What an optimal T2′ certificate looks like

Example 1: HOO···Cl···H with Cl 3.86 Å from O2 and 1.37 Å from H5 (doublet), in 6-31G*

The reacting complex HOO···Cl···H, with Cl 3.86 Å from O2 and 1.37 Å from H5, in a straight line. Its nuclei are fixed at these points, in Å:
Cl 0.308 1.948 0
O2 −0.976 −1.692 0
O3 0.235 −2.435 0
H4 −0.086 −3.345 0
H5 0.764 3.24 0
We keep 21 electrons in 43 localized ROHF/6-31G* orbitals of the doublet, and freeze 14 core electrons. Filled in Hartree–Fock: 1 = s(Cl), 2 = p(Cl), 3 = pz(Cl), 4 = σ(Cl–H5), 5 = s(O2), 6 = pz(O2), 7 = σ(O2–O3), 8 = sp(O3), 9 = pz(O3), 10 = σ(O3–H4). Half filled: 11 = p(O2). Empty: 12 = σ*(Cl–H5), 13 = σ*(O2–O3), 14 = σ*(O3–H4). Outer (empty, and beyond the valence shells): 15–23 = s, px, py, pz, dxy, dyz, dz², dxz, dx²−y² on Cl; 24–32 = s, px, py, pz, dxy, dyz, dz², dxz, dx²−y² on O2; 33–41 = s, px, py, pz, dxy, dyz, dz², dxz, dx²−y² on O3; 42 = s on H4; 43 = s on H5.

H is the Hamiltonian in these orbitals, defined by its integrals rounded to doubles, and E₀ is its lowest doublet energy, in this finite basis and not the continuum. Energies are in millihartree, measured from the Hartree–Fock energy, rounded to −610.19082 hartree. Hartree–Fock means the solution that our iterations reach, which need not be the lowest. Bounds are proved, rounding errors included, and other numbers are only computed. The bounds are rounded outwards, and the windows between them come from the printed numbers. A solve can stop short of its optimum, usually by under 0.1 millihartree, so two solves of the same program can differ slightly.

A lower bound L comes from a semidefinite program that writes H − L as a sum of squares, plus terms that vanish at this electron number and spin. The P, Q and G conditions supply the squares O†O in which O is a sum of terms a_p a_q (P), of terms a†_p a†_q (Q), or of terms a†_p a_q and a constant (G). The T2′ condition supplies (C + u)†(C + u) + (C + v)(C + v)†, whose three-body parts cancel. Here C is a sum of cubic terms a†_p a_q a_r, and u and v are sums of single annihilators. We take the state with S_z = S, and use the terms of T2′ that change S_z by ½. The dual program minimizes the energy over one- and two-electron density matrices that give the vanishing terms a zero mean and no allowed square a negative one. No real state need have these relaxed density matrices. A square's mean is a quadratic form in its coefficients, so each condition says that this form's matrix has no negative eigenvalue. To write it, we normal-order the terms with respect to Hartree–Fock, and count distinct products of spin-orbital operators as orthonormal.

An upper bound comes from a trial state, for which we try two or more choices of orbitals and starting point, suggested by a rough solve with T2′, and keep the most promising. Apart from the bound, we compute the state's second-order perturbation correction, from a random sample of its terms if there are too many to sum. After the rough solve, each solve starts near the trial state's density matrices or from an earlier solution, so a relaxed value that hardly affects the lower bound can stay too close to the trial state's.

A selected-CI trial state of about 1 million determinants in natural orbitals gives E₀ ≤ −516.2, and second-order perturbation theory would lower its energy by 19.3. P, Q and G give E₀ ≥ −682.6, so the window between the bounds is 166.4 wide. Adding T2′ gives E₀ ≥ −538.9, a window of 22.7.

Where the energy is. The pair energy of two occupied orbitals is the mean of the terms of H that move an electron from each into the empty orbitals.
pair (a selection) | in the trial state | relaxed, with P, Q and G | relaxed, with T2′ too
2,3: p(Cl), pz(Cl) | −20.9 | −25.0 | −22.3
4,4: σ(Cl–H5), σ(Cl–H5) | −21.2 | −28.3 | −22.4
7,7: σ(O2–O3), σ(O2–O3) | −32.2 | −40.9 | −33.0
8,8: sp(O3), sp(O3) | −14.7 | −25.8 | −16.4
9,10: pz(O3), σ(O3–H4) | −17.1 | −22.9 | −18.6
10,10: σ(O3–H4), σ(O3–H4) | −21.4 | −31.1 | −22.8

Where the slack is. The certificate isn't unique, since a conserved quantity such as N̂ times an annihilator can be moved between C and u and v. We move all of those out of C, which makes its coefficients traceless. A block's weight is the sum of its squared coefficients, its rank counts its orthogonal squares that weigh over 1 millihartree, and its slack is the mean of its squares in the trial state. The slacks add up to the window, apart from rounding. With T2′, the ranks can depend on how many squares our solver starts with, and need not be what the optimum requires. With P, Q and G alone:
block | rank | weight | slack
same-spin P | 619 | 53000 | 13.66
opposite-spin P | 716 | 62000 | 35.25
same-spin Q | 9 | 260 | 1.27
opposite-spin Q | 37 | 3300 | 11.74
spin-conserving G | 388 | 82000 | 84.32
spin-flip G | 311 | 23000 | 20.08
With T2′:
block | rank | weight | slack
same-spin P | 122 | 2900 | 0.01
opposite-spin P | 170 | 8800 | 0.31
same-spin Q | 0 | under 1 | 0.00
opposite-spin Q | 3 | 260 | 0.10
spin-conserving G | 31 | 5500 | 2.86
spin-flip G | 12 | 88 | 0.00
T2′ | 100 | 99000 | 19.30

Dressed annihilators. The Hartree–Fock state is annihilated by a_s if s is empty and by a†_s if s is filled. So call a_s the leading term of s, in u if s is empty and in v if it is filled. Let Z be the Gram matrix of the T2′ squares' coefficients, and let W be its block on the leading terms. Column s of Z W⁻¹ defines a square τ_s with the coefficient 1 on the leading term of s and 0 on the other leading terms. Here W is nearly singular, so in forming the τ_s we don't count the leading terms of 6↓ and 11↓. With no repulsion, W could be f − μ on the empty orbitals and μ − f on the filled ones, for the Fock matrix f and a Fermi level μ. The table compares them, for the valence orbitals and one outer orbital of each type. It then gives, in thousandths, the trial state's mean of the leading term's square alone (n_s or 1 − n_s, for one spin), its mean of τ_s, and the mean of τ_s at the relaxed density matrices of P, Q and G, where a negative value is a violation. We start the solver with each W_ss near |f_ss − μ|. We stop it once the bound has settled, so a W_ss that hardly affects the bound can still be well off its optimal value.
orbital (a selection) | f_ss | W_ss | leading term alone | τ_s | τ_s, relaxed
1↑ s(Cl) | −942 | 610 | 11.3 | 0.53 | −9.3
1↓ s(Cl) | −942 | 487 | 11.3 | 0.62 | −10.6
2↑ p(Cl) | −467 | 198 | 14.7 | 0.65 | −4.3
2↓ p(Cl) | −467 | 79 | 14.7 | 0.82 | −0.9
3↑ pz(Cl) | −467 | 198 | 14.7 | 0.64 | −4.3
3↓ pz(Cl) | −467 | 79 | 14.7 | 0.80 | −1.0
4↑ σ(Cl–H5) | −755 | 499 | 19.4 | 0.56 | −9.0
4↓ σ(Cl–H5) | −755 | 379 | 19.4 | 0.69 | −10.1
5↑ s(O2) | −1202 | 803 | 11.4 | 0.60 | −7.6
5↓ s(O2) | −1057 | 525 | 14.4 | 0.90 | −11.5
6↑ pz(O2) | −585 | 250 | 12.4 | 0.78 | −0.3
6↓ pz(O2) | −545 | 56 | 773.1 | – | –
7↑ σ(O2–O3) | −920 | 608 | 37.2 | 1.03 | −13.8
7↓ σ(O2–O3) | −891 | 440 | 36.9 | 1.43 | −19.3
8↑ sp(O3) | −931 | 559 | 11.3 | 0.85 | −6.9
8↓ sp(O3) | −911 | 414 | 12.1 | 1.11 | −10.9
9↑ pz(O3) | −558 | 211 | 13.3 | 1.07 | −1.2
9↓ pz(O3) | −557 | 77 | 233.9 | 4.29 | −37.3
10↑ σ(O3–H4) | −1024 | 697 | 14.3 | 0.69 | −7.9
10↓ σ(O3–H4) | −1009 | 563 | 14.4 | 0.80 | −9.8
11↑ p(O2) | −648 | 237 | 15.3 | 1.00 | 5.9
11↓ p(O2) | 154 | 15 | 983.2 | – | –
12↑ σ*(Cl–H5) | 269 | 121 | 18.9 | 0.67 | −0.2
12↓ σ*(Cl–H5) | 269 | 242 | 18.9 | 0.58 | −2.4
13↑ σ*(O2–O3) | 307 | 61 | 42.2 | 1.70 | −0.3
13↓ σ*(O2–O3) | 337 | 223 | 38.9 | 1.42 | −5.1
14↑ σ*(O3–H4) | 502 | 275 | 12.2 | 0.88 | −1.7
14↓ σ*(O3–H4) | 508 | 412 | 11.7 | 0.56 | −2.3
15↑ outer s(Cl) | 607 | 419 | 2.8 | 0.23 | −0.4
16↑ outer px(Cl) | 635 | 471 | 4.8 | 0.28 | −0.4
19↑ outer dxy(Cl) | 1166 | 965 | 4.9 | 0.23 | −2.0
24↑ outer s(O2) | 1585 | 1305 | 3.7 | 0.24 | −0.8
25↑ outer px(O2) | 1254 | 994 | 3.9 | 0.25 | −0.6
28↑ outer dxy(O2) | 2313 | 2012 | 1.8 | 0.15 | −1.2
42↑ outer s(H4) | 1047 | 816 | 0.8 | 0.25 | 0.4

Off the diagonal, for spin up:
orbitals (a selection) | f_st | W_st
5,7 (occupied) | −296 | 245
8,10 (occupied) | −275 | 243
1,4 (occupied) | −231 | 202
7,8 (occupied) | −208 | 166
14,42 (empty) | 402 | 324
35,37 (empty) | −372 | −352
32,37 (empty) | 341 | 318
33,39 (empty) | −335 | −313

Double excitations. If the state has the amplitude t on the excitation i↑ j↓ → a↑ b↓, then to first order τ_a needs the term −t a†_b↓ a_j↓ a_i↑ and τ_i the term t a†_j↓ a_b↓ a_a↑, in order to vanish on it. First-order perturbation theory with the diagonal of f gives t = −(ai|bj)/Δ, where Δ = f_aa + f_bb − f_ii − f_jj. The trial state's counterpart is ⟨a†_a↑ a†_b↓ a_j↓ a_i↑⟩.
i,j → a,b (a selection) | (ai|bj) | Δ | first-order t | trial state | coefficient in τ_a | in τ_i
1,1 → 12,12: s(Cl), s(Cl) → σ*(Cl–H5), σ*(Cl–H5) | 49 | 2422 | −0.020 | −0.028 | 0.026 | −0.032
2,2 → 16,16: p(Cl), p(Cl) → outer px(Cl), outer px(Cl) | 67 | 2204 | −0.030 | −0.033 | 0.040 | −0.024
2,2 → 19,19: p(Cl), p(Cl) → outer dxy(Cl), outer dxy(Cl) | 88 | 3266 | −0.027 | −0.031 | 0.032 | −0.029
2,2 → 23,23: p(Cl), p(Cl) → outer dx²−y²(Cl), outer dx²−y²(Cl) | 87 | 3308 | −0.026 | −0.030 | 0.032 | −0.028
3,3 → 18,18: pz(Cl), pz(Cl) → outer pz(Cl), outer pz(Cl) | 74 | 2196 | −0.034 | −0.037 | 0.045 | −0.027
3,3 → 20,20: pz(Cl), pz(Cl) → outer dyz(Cl), outer dyz(Cl) | 89 | 3192 | −0.028 | −0.032 | 0.033 | −0.029
3,3 → 21,21: pz(Cl), pz(Cl) → outer dz²(Cl), outer dz²(Cl) | 113 | 3284 | −0.034 | −0.038 | 0.042 | −0.037
3,3 → 22,22: pz(Cl), pz(Cl) → outer dxz(Cl), outer dxz(Cl) | 89 | 3226 | −0.028 | −0.031 | 0.032 | −0.029
4,1 → 12,12: σ(Cl–H5), s(Cl) → σ*(Cl–H5), σ*(Cl–H5) | −14 | 2235 | 0.006 | 0.028 | −0.031 | 0.024
4,4 → 12,12: σ(Cl–H5), σ(Cl–H5) → σ*(Cl–H5), σ*(Cl–H5) | 143 | 2048 | −0.070 | −0.099 | 0.098 | −0.095
5,5 → 13,13: s(O2), s(O2) → σ*(O2–O3), σ*(O2–O3) | 68 | 2903 | −0.023 | −0.033 | 0.025 | −0.042
7,7 → 13,13: σ(O2–O3), σ(O2–O3) → σ*(O2–O3), σ*(O2–O3) | 224 | 2455 | −0.091 | −0.110 | 0.105 | −0.117
9,9 → 36,36: pz(O3), pz(O3) → outer pz(O3), outer pz(O3) | 154 | 3470 | −0.044 | −0.036 | 0.054 | −0.042
9,10 → 36,14: pz(O3), σ(O3–H4) → outer pz(O3), σ*(O3–H4) | −97 | 3252 | 0.030 | 0.027 | −0.031 | 0.023
10,10 → 14,14: σ(O3–H4), σ(O3–H4) → σ*(O3–H4), σ*(O3–H4) | 176 | 3043 | −0.058 | −0.070 | 0.075 | −0.065

Other terms. These are the largest coefficients of a†_p↓ a_q↓ a_r↑ in some of the τ_s for spin up. Before each we give the integral (sr|pq), to which its product with a†_s contributes.

τ_4, led by σ(Cl–H5):
p,q,r | (sr|pq) | coefficient
43,43,4: outer s(H5), outer s(H5), σ(Cl–H5) | 464 | −0.19
43,43,12: outer s(H5), outer s(H5), σ*(Cl–H5) | −135 | 0.16
12,12,4: σ*(Cl–H5), σ*(Cl–H5), σ(Cl–H5) | 552 | −0.14
43,12,43: outer s(H5), σ*(Cl–H5), outer s(H5) | −74 | 0.12
4,4,4: σ(Cl–H5), σ(Cl–H5), σ(Cl–H5) | 624 | −0.11
43,4,43: outer s(H5), σ(Cl–H5), outer s(H5) | 62 | −0.11
4,12,12: σ(Cl–H5), σ*(Cl–H5), σ*(Cl–H5) | 143 | −0.10
20,20,12: outer dyz(Cl), outer dyz(Cl), σ*(Cl–H5) | 118 | −0.09

τ_6, led by pz(O2):
p,q,r | (sr|pq) | coefficient
27,27,6: outer pz(O2), outer pz(O2), pz(O2) | 648 | −0.15
6,6,6: pz(O2), pz(O2), pz(O2) | 811 | −0.12
5,5,6: s(O2), s(O2), pz(O2) | 767 | −0.12
15,6,15: outer s(Cl), pz(O2), outer s(Cl) | 0 | 0.12
2,6,2: p(Cl), pz(O2), p(Cl) | 0 | 0.12
3,6,3: pz(Cl), pz(O2), pz(Cl) | 0 | 0.12
18,6,18: outer pz(Cl), pz(O2), outer pz(Cl) | 0 | 0.12
22,6,22: outer dxz(Cl), pz(O2), outer dxz(Cl) | 0 | 0.12

τ_7, led by σ(O2–O3):
p,q,r | (sr|pq) | coefficient
5,5,13: s(O2), s(O2), σ*(O2–O3) | 195 | −0.15
11,11,13: p(O2), p(O2), σ*(O2–O3) | 180 | −0.14
32,32,13: outer dx²−y²(O2), outer dx²−y²(O2), σ*(O2–O3) | 141 | −0.13
26,26,13: outer py(O2), outer py(O2), σ*(O2–O3) | 132 | −0.12
29,29,13: outer dyz(O2), outer dyz(O2), σ*(O2–O3) | 139 | −0.12
6,6,13: pz(O2), pz(O2), σ*(O2–O3) | 187 | −0.12
28,28,13: outer dxy(O2), outer dxy(O2), σ*(O2–O3) | 140 | −0.12
25,25,13: outer px(O2), outer px(O2), σ*(O2–O3) | 128 | −0.12

τ_13, led by σ*(O2–O3):
p,q,r | (sr|pq) | coefficient
3,3,13: pz(Cl), pz(Cl), σ*(O2–O3) | 127 | −0.63
2,2,13: p(Cl), p(Cl), σ*(O2–O3) | 127 | −0.63
18,18,13: outer pz(Cl), outer pz(Cl), σ*(O2–O3) | 125 | −0.63
22,22,13: outer dxz(Cl), outer dxz(Cl), σ*(O2–O3) | 127 | −0.63
21,21,13: outer dz²(Cl), outer dz²(Cl), σ*(O2–O3) | 128 | −0.63
20,20,13: outer dyz(Cl), outer dyz(Cl), σ*(O2–O3) | 129 | −0.63
19,19,13: outer dxy(Cl), outer dxy(Cl), σ*(O2–O3) | 130 | −0.63
23,23,13: outer dx²−y²(Cl), outer dx²−y²(Cl), σ*(O2–O3) | 129 | −0.63

How the squares rebuild H. The term a†_s↑ a†_p↓ a_q↓ a_r↑ has the coefficient (sr|pq) in H. The T2′ squares supply it through products of a cubic term with a single operator from u or v, which can carry any of the four indices, and through products of two cubic terms. Up to rounding, the parts in each row add up to the integral.
integral (a selection) | value | single s | single r | single p | single q | two cubic terms | P | Q and G
(5,6|5,6) | 147 | 70 | 6 | 53 | 4 | 2 | 1 | 12
(5,6|24,27) | 104 | 50 | 10 | 8 | 12 | 19 | 1 | 4
(5,6|30,6) | 114 | 7 | 23 | 60 | 2 | 10 | 0 | 11
(5,11|5,11) | 145 | 52 | 11 | 51 | 3 | 3 | 1 | 23
(7,13|7,13) | 224 | 65 | 9 | 49 | 31 | 38 | 1 | 31
(8,9|8,9) | 111 | 39 | 7 | 35 | 5 | 2 | 1 | 23
(10,14|10,14) | 176 | 42 | 26 | 32 | 36 | 6 | 10 | 23
(11,26|11,26) | 105 | 5 | 34 | 0 | 38 | 7 | 3 | 19
(14,42|14,42) | 109 | −2 | 9 | −2 | 22 | −3 | 85 | 1
(24,27|24,27) | 99 | 3 | 8 | 10 | 10 | 16 | 47 | 5

Example 2: F···Cl···NH₂ with Cl 1.69 Å from F and 2.93 Å from N (doublet), in 6-31G

The definitions and methods carry over from above, with every symbol now referring to this example.

The reacting complex F···Cl···NH₂, with Cl 1.69 Å from F and 2.93 Å from N, in a straight line. Its nuclei are fixed at these points, in Å:
Cl −0.337 −0.021 0
F −2.027 0.02 0
N 2.592 −0.092 0
H4 2.911 0.413 −0.817
H5 2.911 0.413 0.817
We keep 21 electrons in 28 localized ROHF/6-31G orbitals of the doublet, and freeze 14 core electrons. Filled in Hartree–Fock: 1 = s(Cl), 2 = pz(Cl), 3 = p(Cl), 4 = σ(Cl–F), 5 = s(F), 6 = p(F), 7 = pz(F), 8 = sp(N), 9 = σ(N–H4), 10 = σ(N–H5). Half filled: 11 = p(N). Empty: 12 = σ*(Cl–F), 13 = σ*(N–H4), 14 = σ*(N–H5). Outer (empty, and beyond the valence shells): 15–18 = s, px, py, pz on Cl; 19–22 = s, px, py, pz on F; 23–26 = s, px, py, pz on N; 27 = s on H4; 28 = s on H5.

Energies are in millihartree, measured from the Hartree–Fock energy, rounded to −614.31513 hartree.

A selected-CI trial state of about 2 million determinants in localized orbitals gives E₀ ≤ −289.5, and second-order perturbation theory would lower its energy by 0.76. P, Q and G give E₀ ≥ −347.6, so the window between the bounds is 58.1 wide. Adding T2′ gives E₀ ≥ −291.8, a window of 2.3.

Where the energy is.
pair (a selection) | in the trial state | relaxed, with P, Q and G | relaxed, with T2′ too
4,4: σ(Cl–F), σ(Cl–F) | −31.4 | −33.2 | −31.4
4,5: σ(Cl–F), s(F) | −10.8 | −11.6 | −10.9
4,7: σ(Cl–F), pz(F) | −17.0 | −18.2 | −17.2
5,7: s(F), pz(F) | −11.2 | −14.5 | −11.3
6,7: p(F), pz(F) | −15.6 | −15.7 | −15.8
8,8: sp(N), sp(N) | −11.1 | −15.5 | −11.3
9,9: σ(N–H4), σ(N–H4) | −19.2 | −23.3 | −19.4

Where the slack is. With P, Q and G alone:
block | rank | weight | slack
same-spin P | 183 | 17000 | 5.95
opposite-spin P | 218 | 17000 | 7.00
same-spin Q | 15 | 690 | 0.93
opposite-spin Q | 44 | 4200 | 6.28
spin-conserving G | 274 | 40000 | 31.02
spin-flip G | 198 | 9700 | 6.84
With T2′:
block | rank | weight | slack
same-spin P | 42 | 1000 | 0.00
opposite-spin P | 57 | 3500 | 0.02
same-spin Q | 0 | under 1 | 0.00
opposite-spin Q | 11 | 910 | 0.06
spin-conserving G | 34 | 2600 | 0.38
spin-flip G | 24 | 260 | 0.00
T2′ | 63 | 45000 | 1.76

Dressed annihilators. Here W is nearly singular, so in forming the τ_s we don't count the leading term of 11↓.
orbital (a selection) | f_ss | W_ss | leading term alone | τ_s | τ_s, relaxed
1↑ s(Cl) | −1049 | 650 | 7.3 | 0.08 | −4.6
1↓ s(Cl) | −1048 | 584 | 7.3 | 0.11 | −5.3
2↑ pz(Cl) | −510 | 145 | 6.3 | 0.13 | 0.9
2↓ pz(Cl) | −510 | 75 | 6.3 | 0.24 | 5.5
3↑ p(Cl) | −510 | 144 | 6.3 | 0.13 | 0.8
3↓ p(Cl) | −510 | 77 | 6.3 | 0.28 | 5.4
4↑ σ(Cl–F) | −869 | 480 | 33.8 | 0.25 | −6.3
4↓ σ(Cl–F) | −868 | 414 | 34.2 | 0.36 | −8.4
5↑ s(F) | −1414 | 898 | 6.8 | 0.09 | −3.1
5↓ s(F) | −1414 | 835 | 6.9 | 0.11 | −3.8
6↑ p(F) | −665 | 183 | 8.0 | 0.12 | 2.3
6↓ p(F) | −664 | 114 | 8.0 | 0.21 | 4.9
7↑ pz(F) | −665 | 183 | 8.0 | 0.13 | 2.4
7↓ pz(F) | −665 | 112 | 8.0 | 0.19 | 5.0
8↑ sp(N) | −634 | 239 | 10.3 | 0.27 | −3.2
8↓ sp(N) | −554 | 99 | 12.7 | 1.25 | −4.2
9↑ σ(N–H4) | −875 | 476 | 13.1 | 0.10 | −4.4
9↓ σ(N–H4) | −827 | 384 | 15.2 | 0.21 | −6.6
10↑ σ(N–H5) | −875 | 476 | 13.1 | 0.10 | −4.4
10↓ σ(N–H5) | −827 | 384 | 15.2 | 0.21 | −6.6
11↑ p(N) | −527 | 114 | 11.0 | 0.29 | −5.9
11↓ p(N) | 144 | 15 | 4.4 | – | –
12↑ σ*(Cl–F) | 98 | 34 | 40.2 | 1.39 | −12.6
12↓ σ*(Cl–F) | 103 | 86 | 40.0 | 0.65 | −9.2
13↑ σ*(N–H4) | 548 | 466 | 13.1 | 0.10 | −4.0
13↓ σ*(N–H4) | 573 | 514 | 12.3 | 0.07 | −2.6
14↑ σ*(N–H5) | 548 | 466 | 13.1 | 0.10 | −4.0
14↓ σ*(N–H5) | 573 | 514 | 12.3 | 0.07 | −2.6
15↑ outer s(Cl) | 548 | 506 | 3.4 | 0.05 | −0.9
16↑ outer px(Cl) | 715 | 657 | 2.0 | 0.05 | −1.9
19↑ outer s(F) | 1913 | 1735 | 4.1 | 0.03 | −1.6
20↑ outer px(F) | 1672 | 1480 | 3.6 | 0.03 | −1.1
23↑ outer s(N) | 1295 | 1157 | 2.8 | 0.03 | −0.4
24↑ outer px(N) | 972 | 866 | 6.4 | 0.05 | −1.4
27↑ outer s(H4) | 844 | 764 | 1.0 | 0.03 | −0.1

Off the diagonal, for spin up:
orbitals (a selection) | f_st | W_st
4,5 (occupied) | −343 | 299
9,10 (occupied) | −193 | 166
1,4 (occupied) | −189 | 166
8,10 (occupied) | −186 | 160
13,27 (empty) | 389 | 335
19,20 (empty) | 155 | 163
14,26 (empty) | −135 | −97
12,19 (empty) | 132 | 110

Double excitations.
i,j → a,b (a selection) | (ai|bj) | Δ | first-order t | trial state | coefficient in τ_a | in τ_i
1,1 → 12,12: s(Cl), s(Cl) → σ*(Cl–F), σ*(Cl–F) | 74 | 2298 | −0.032 | −0.040 | 0.025 | −0.054
1,4 → 12,12: s(Cl), σ(Cl–F) → σ*(Cl–F), σ*(Cl–F) | −21 | 2118 | 0.010 | 0.038 | −0.035 | 0.036
2,1 → 18,15: pz(Cl), s(Cl) → outer pz(Cl), outer s(Cl) | 50 | 2723 | −0.018 | −0.022 | 0.024 | −0.015
2,2 → 12,12: pz(Cl), pz(Cl) → σ*(Cl–F), σ*(Cl–F) | 23 | 1221 | −0.019 | −0.028 | 0.012 | −0.053
2,2 → 18,18: pz(Cl), pz(Cl) → outer pz(Cl), outer pz(Cl) | 70 | 2252 | −0.031 | −0.038 | 0.040 | −0.025
2,3 → 18,17: pz(Cl), p(Cl) → outer pz(Cl), outer py(Cl) | 52 | 2252 | −0.023 | −0.027 | 0.029 | −0.018
3,3 → 12,12: p(Cl), p(Cl) → σ*(Cl–F), σ*(Cl–F) | 23 | 1221 | −0.019 | −0.028 | 0.013 | −0.051
3,3 → 17,17: p(Cl), p(Cl) → outer py(Cl), outer py(Cl) | 70 | 2252 | −0.031 | −0.038 | 0.040 | −0.024
4,1 → 12,12: σ(Cl–F), s(Cl) → σ*(Cl–F), σ*(Cl–F) | −21 | 2118 | 0.010 | 0.037 | −0.033 | 0.040
4,4 → 12,12: σ(Cl–F), σ(Cl–F) → σ*(Cl–F), σ*(Cl–F) | 185 | 1938 | −0.095 | −0.138 | 0.102 | −0.143
4,5 → 12,12: σ(Cl–F), s(F) → σ*(Cl–F), σ*(Cl–F) | −7 | 2484 | 0.003 | 0.031 | −0.028 | 0.034
5,4 → 12,12: s(F), σ(Cl–F) → σ*(Cl–F), σ*(Cl–F) | −7 | 2483 | 0.003 | 0.031 | −0.021 | 0.035
5,5 → 12,12: s(F), s(F) → σ*(Cl–F), σ*(Cl–F) | 60 | 3029 | −0.020 | −0.023 | 0.010 | −0.036
7,4 → 22,12: pz(F), σ(Cl–F) → outer pz(F), σ*(Cl–F) | 107 | 3139 | −0.034 | −0.029 | 0.033 | −0.037
7,5 → 22,19: pz(F), s(F) → outer pz(F), outer s(F) | 128 | 5496 | −0.023 | −0.025 | 0.025 | −0.026
7,6 → 22,21: pz(F), p(F) → outer pz(F), outer py(F) | 141 | 4335 | −0.033 | −0.033 | 0.034 | −0.033
7,7 → 22,22: pz(F), pz(F) → outer pz(F), outer pz(F) | 180 | 4336 | −0.042 | −0.046 | 0.047 | −0.045
8,8 → 25,25: sp(N), sp(N) → outer py(N), outer py(N) | 64 | 3091 | −0.021 | −0.026 | 0.027 | −0.014
9,9 → 13,13: σ(N–H4), σ(N–H4) → σ*(N–H4), σ*(N–H4) | 172 | 2823 | −0.061 | −0.082 | 0.072 | −0.077
9,9 → 27,27: σ(N–H4), σ(N–H4) → outer s(H4), outer s(H4) | 74 | 3395 | −0.022 | −0.023 | 0.027 | −0.018
9,10 → 13,14: σ(N–H4), σ(N–H5) → σ*(N–H4), σ*(N–H5) | 58 | 2823 | −0.021 | −0.022 | 0.017 | −0.021
11,9 → 13,11: p(N), σ(N–H4) → σ*(N–H4), p(N) | 28 | 2046 | −0.014 | −0.033 | 0.030 | −0.026
11,9 → 24,13: p(N), σ(N–H4) → outer px(N), σ*(N–H4) | −68 | 2899 | 0.023 | 0.026 | −0.027 | 0.027

Other terms.

τ_8, led by sp(N):
p,q,r | (sr|pq) | coefficient
25,25,8: outer py(N), outer py(N), sp(N) | 532 | −0.21
26,26,8: outer pz(N), outer pz(N), sp(N) | 481 | −0.21
8,11,11: sp(N), p(N), p(N) | 79 | −0.21
24,24,8: outer px(N), outer px(N), sp(N) | 534 | −0.19
23,23,8: outer s(N), outer s(N), sp(N) | 497 | −0.17
11,11,8: p(N), p(N), sp(N) | 614 | −0.17
8,8,8: sp(N), sp(N), sp(N) | 760 | −0.16
7,8,7: pz(F), sp(N), pz(F) | 0 | 0.15

τ_10, led by σ(N–H5):
p,q,r | (sr|pq) | coefficient
28,28,10: outer s(H5), outer s(H5), σ(N–H5) | 507 | −0.20
28,14,28: outer s(H5), σ*(N–H5), outer s(H5) | −72 | 0.19
28,28,14: outer s(H5), outer s(H5), σ*(N–H5) | −98 | 0.15
10,10,10: σ(N–H5), σ(N–H5), σ(N–H5) | 760 | −0.14
14,14,10: σ*(N–H5), σ*(N–H5), σ(N–H5) | 676 | −0.14
14,14,14: σ*(N–H5), σ*(N–H5), σ*(N–H5) | 8 | 0.11
14,28,10: σ*(N–H5), outer s(H5), σ(N–H5) | 144 | −0.09
28,10,28: outer s(H5), σ(N–H5), outer s(H5) | 74 | −0.09

τ_11, led by p(N):
p,q,r | (sr|pq) | coefficient
11,11,11: p(N), p(N), p(N) | 671 | −0.50
24,24,11: outer px(N), outer px(N), p(N) | 548 | −0.33
25,11,25: outer py(N), p(N), outer py(N) | 57 | −0.32
23,11,23: outer s(N), p(N), outer s(N) | 37 | −0.31
24,11,24: outer px(N), p(N), outer px(N) | 92 | −0.30
25,25,11: outer py(N), outer py(N), p(N) | 519 | −0.30
8,8,11: sp(N), sp(N), p(N) | 614 | −0.30
23,23,11: outer s(N), outer s(N), p(N) | 499 | −0.29

τ_22, led by outer pz(F):
p,q,r | (sr|pq) | coefficient
5,5,7: s(F), s(F), pz(F) | −232 | −0.05
22,7,7: outer pz(F), pz(F), pz(F) | 180 | 0.05
6,6,7: p(F), p(F), pz(F) | −219 | −0.04
20,20,7: outer px(F), outer px(F), pz(F) | −159 | −0.03
21,6,7: outer py(F), p(F), pz(F) | 141 | 0.03
12,4,7: σ*(Cl–F), σ(Cl–F), pz(F) | 107 | 0.03
7,5,19: pz(F), s(F), outer s(F) | 114 | 0.03
4,12,7: σ(Cl–F), σ*(Cl–F), pz(F) | 107 | 0.03

How the squares rebuild H.
integral (a selection) | value | single s | single r | single p | single q | two cubic terms | P | Q and G
(1,2|1,2) | 117 | 26 | 11 | 24 | 7 | 2 | 0 | 48
(4,12|4,12) | 185 | 56 | 5 | 48 | 13 | 37 | 1 | 26
(4,12|20,12) | −103 | −30 | 2 | −43 | −4 | −12 | 1 | −16
(5,7|5,7) | 168 | 42 | 15 | 39 | 11 | 5 | 0 | 56
(5,7|19,22) | 114 | 39 | 15 | 6 | 40 | 15 | 0 | 0
(7,22|7,22) | 180 | 8 | 62 | 5 | 65 | −4 | 0 | 44
(7,22|12,20) | −96 | −4 | −36 | −1 | −33 | −3 | 0 | −19
(8,11|8,11) | 79 | 40 | 2 | 15 | 2 | 9 | 1 | 12
(12,20|12,20) | 95 | 0 | 34 | 0 | 36 | 3 | 13 | 8
(19,22|19,22) | 97 | 7 | 34 | 7 | 34 | 13 | 2 | 0